A particle in a floor plan of eleven rectangles

· · A B C D
· E F G · ·
H I J K · ·

The columns are 2, 4, 4, 2, 1 and 2 wide, and the rows, from the top, 2, 4 and 1 high. Bound the lowest eigenvalue λ of the continuum −∇² in the lettered region, with ψ = 0 on its walls. Is the five-point finite-difference eigenvalue a bound here?

Bounds are rounded outwards (lower ones down, upper ones up). Gaps and percentages come from the printed bounds.

Enlarging the region lowers λ, so the enclosing 15×7 box gives λ ≥ π²(1/225 + 1/49) ≥ 0.2452. Rounding it into a disc of the same area 70 also lowers it (Faber–Krahn), so λ ≥ 2.4048²π/70 ≥ 0.2595. Along a wall-to-wall chord of length ℓ, the kinetic energy is at least π²/ℓ² per unit probability. Summed over the axis-parallel chords through a point, 1/ℓ² is 1/144 + 1/49 = 193/7056 in J and K; 1/100 + 1/49 = 149/4900 in F and G; 1/81 + 1/49 = 130/3969 in A and B; 1/144 + 1/25 = 169/3600 in I; 1/100 + 1/25 = 1/20 in E; 1/81 + 1/4 = 85/324 in C and D; and no less in H. So λ ≥ 193π²/7056 ≥ 0.2699.

The inscribed 6×7 rectangle ABFGJK gives λ ≤ 85π²/1764 ≤ 0.4756. A better trial state mixes the normalized ground states of two rectangles, each extended by zero: u₁ on ABFGJK (6×7, level 0.4756) and u₂ on EFGIJK (10×5, level 0.4935). Where they overlap, (∫uᵢuⱼ, ∫∇uᵢ·∇uⱼ) is (0.629, 0.189) for u₁u₂. These are rounded to the safe side, and ψ = 10u₁ + 9u₂ has ∫ψ² ≥ 294.22 and ∫|∇ψ|² ≤ 121.5535, so λ ≤ 0.4132.

Hersch's method gives each shared edge its own number p, and adds p∫ψ² over that edge to the energy on one side and −p∫ψ² on the other, which changes nothing in total. Each rectangle then separates into intervals with these Robin coefficients at their ends (∞ at walls), and λ is at least the lowest rectangle's level. The table gives each interval's two coefficients and its ground state, with rounded constants and coordinates measured within the rectangle, and adds up the exact levels, each rounded down.

rectangle | x ends: ground state | y ends: ground state | level ≥
A | (∞, 0.41): sin(0.552x) | (−0.46, ∞): sin(0.243(2−y)) | 0.305 + 0.059 = 0.364
B | (−0.41, 1.45): sinh(0.210(2−x) + 0.15) | (−0.2, ∞): sin(0.632(2−y)) | −0.045 + 0.399 = 0.354
C | (−1.45, 1.46): sinh(1.45(1−x) + 2.8) | (∞, ∞): sin(πy/2) | −2.101 + 2.467 = 0.366
D | (−1.46, ∞): sinh(1.45(2−x)) | (∞, ∞): sin(πy/2) | −2.107 + 2.467 = 0.360
E | (∞, −0.3): sinh(0.198x) | (0.9, ∞): sin(0.632(4−y)) | −0.040 + 0.399 = 0.359
F | (0.3, 0.36): cos(0.366x − 0.69) | (0.91, 0.46): sin(0.468y + 0.48) | 0.133 + 0.219 = 0.352
G | (−0.36, ∞): sin(0.446(2−x)) | (0.92, 0.2): sin(0.404y + 0.41) | 0.198 + 0.163 = 0.361
H | (∞, −3.08): sinh(3.08x) | (∞, ∞): sin(πy) | −9.487 + 9.869 = 0.382
I | (3.08, −0.13): sin(0.254x + 0.082) | (∞, −0.9): sin(0.542y) | 0.064 + 0.294 = 0.358
J | (0.13, 0.4): cos(0.320x − 0.39) | (∞, −0.91): sin(0.515y) | 0.102 + 0.265 = 0.367
K | (−0.4, ∞): sin(0.380(2−x)) | (∞, −0.92): sin(0.486y) | 0.144 + 0.236 = 0.380

Hence λ ≥ 0.352, set by F. Subdividing tightens this. Each row below uses the optimal p on its grid for the lower bound, and Rayleigh–Ritz with piecewise biquadratic functions for the upper one. Graded parts grow as 1:3:5:… from both ends.

parts per side | numbers p | functions | lower | upper | gap/upper | time
1 | 13 | 27 | 0.356 | 0.379 | 6.1% | 7 ms
2 equal | 70 | 141 | 0.363 | 0.377 | 3.7% | 20 ms
4 equal | 316 | 633 | 0.3687 | 0.3750 | 1.7% | 40 ms
8 equal | 1336 | 2673 | 0.3717 | 0.3746 | 0.77% | 0.1 s
8 graded | 1336 | 2673 | 0.3728 | 0.3743 | 0.40% | 0.1 s
16 graded | 5488 | 10977 | 0.37381 | 0.37422 | 0.11% | 0.9 s

The certificate's 0.352 closes 79% of the gap between the chords' 0.2699 and the upper bound 0.37422.

On a box, the five-point Laplacian always underestimates λ. On this region it gives, in floating point:

spacing | inner points | eigenvalue | verdict
1/2 | 237 | 0.37604 | too high
1/3 | 565 | 0.37552 | too high
1/4 | 1033 | 0.37520 | too high
1/6 | 2389 | 0.37484 | too high
1/8 | 4305 | 0.37466 | too high
1/12 | 9817 | 0.37449 | too high

So it is not a lower bound here.